Anticommutation bounds for the Γ model on a ring of 11 with one edge capped

With Pauli matrices X, Y, Z on 12 sites, H is the sum of
YᵢZⱼ + ZᵢYⱼ on i–j = 1–2, 3–4, 6–7, 8–9, 10–11
XᵢZⱼ + ZᵢXⱼ on i–j = 1–12, 2–3, 4–5, 9–10
XᵢYⱼ + YᵢXⱼ on i–j = 1–11, 2–12, 5–6, 7–8
Bound its lowest eigenvalue E₀.

Bounds, including those on the stars' eigenvalues, are rounded outwards (lower ones down, upper ones up). Percentages come from the printed bounds.

The 26 terms alone give E₀ ≥ −26×1 = −26. If strings P anticommute in pairs, (Σ cP)² = Σ c². Split H into such groups, and add up their minima:
  Y₁Z₂ + Z₁X₁₂ + X₂Y₁₂ ≥ −√3
  Z₁Y₂ + X₁Z₁₂ + Y₁X₁₁ ≥ −√3
  Y₃Z₄ + X₂Z₃ ≥ −√2
  Z₃Y₄ + Z₄X₅ ≥ −√2
  Y₆Z₇ + Y₅X₆ ≥ −√2
  Z₆Y₇ + X₇Y₈ ≥ −√2
  Y₈Z₉ + Y₇X₈ ≥ −√2
  Z₈Y₉ + X₉Z₁₀ ≥ −√2
  Y₁₀Z₁₁ + X₁Y₁₁ ≥ −√2
  Z₁₀Y₁₁ + Z₉X₁₀ ≥ −√2
  Z₂X₃ + Y₂X₁₂ ≥ −√2
  X₄Z₅ + X₅Y₆ ≥ −√2
So E₀ ≥ −2×√3 − 10×√2 ≥ −17.607.

Halving some terms between two groups does better:
  0.5Y₁Z₂ + Z₁X₁₂ + X₁Y₁₁ ≥ −1.5
  0.5Y₁Z₂ + X₂Z₃ + Y₂X₁₂ ≥ −1.5
  0.5Z₁Y₂ + X₁Z₁₂ + Y₁X₁₁ ≥ −1.5
  0.5Z₁Y₂ + Z₂X₃ + X₂Y₁₂ ≥ −1.5
  Y₃Z₄ + X₄Z₅ ≥ −√2
  Z₃Y₄ + Z₄X₅ ≥ −√2
  Y₆Z₇ + Y₅X₆ ≥ −√2
  Z₆Y₇ + X₅Y₆ ≥ −√2
  Y₈Z₉ + Y₇X₈ ≥ −√2
  Z₈Y₉ + X₇Y₈ ≥ −√2
  Y₁₀Z₁₁ + X₉Z₁₀ ≥ −√2
  Z₁₀Y₁₁ + Z₉X₁₀ ≥ −√2
So E₀ ≥ −4×1.5 − 8×√2 ≥ −17.314.

Or split H into stars, each with half of each of one site's bonds. Their lowest eigenvalues are at least −1.708 for {1,2} and −1.367 for {3…12}, so E₀ ≥ −17.086.

From above, take a stabilizer state with Y₃Z₄ = Z₃Y₄ = X₉Z₁₀ = Z₉X₁₀ = X₁Y₁₁ = Y₁X₁₁ = X₂Y₁₂ = Y₂X₁₂ = X₅Y₆ = Y₅X₆ = X₇Y₈ = Y₇X₈ = −1. The other 14 terms average 0, as each anticommutes with one of these (Y₁Z₂ with X₁Y₁₁, Z₁Y₂ with X₁Y₁₁, Y₆Z₇ with Y₅X₆, Z₆Y₇ with X₅Y₆, Y₈Z₉ with X₉Z₁₀, Z₈Y₉ with X₉Z₁₀, Y₁₀Z₁₁ with X₉Z₁₀, Z₁₀Y₁₁ with Z₉X₁₀, …). So E₀ ≤ −12×1 = −12.

A Lanczos vector on 4096 states certifies E₀ ≤ −14.65988. Relative to that upper bound, the groups are 18% off, the stars 17% and the stabilizer state 18%. A moment bound minimizes ⟨H⟩ requiring only ⟨O†O⟩ ≥ 0, for O in the span of 1 and:
  the 36 single Paulis (330 moments after symmetry): E₀ ≥ −24.501, 67% off
  the 26 terms, knowing only which anticommute (Lovász): E₀ ≥ −17.314, 18% off
  the terms, with their true products (300 moments): E₀ ≥ −16.850, 15% off
  + all strings on a site or bond (2872 moments, 5 s): E₀ ≥ −15.077, 2.8% off
  + products of touching terms (4480 moments, 20 s): E₀ ≥ −14.878, 1.5% off

Uncertified means of each type of term:
term | Lovász | last relaxation | a ground state
YZ | −0.632 | −0.556 | −0.538
ZY | −0.632 | −0.507 | −0.491
XZ | −0.687 | −0.615 | −0.608
ZX | −0.687 | −0.570 | −0.563
XY | −0.687 | −0.673 | −0.669
YX | −0.687 | −0.534 | −0.538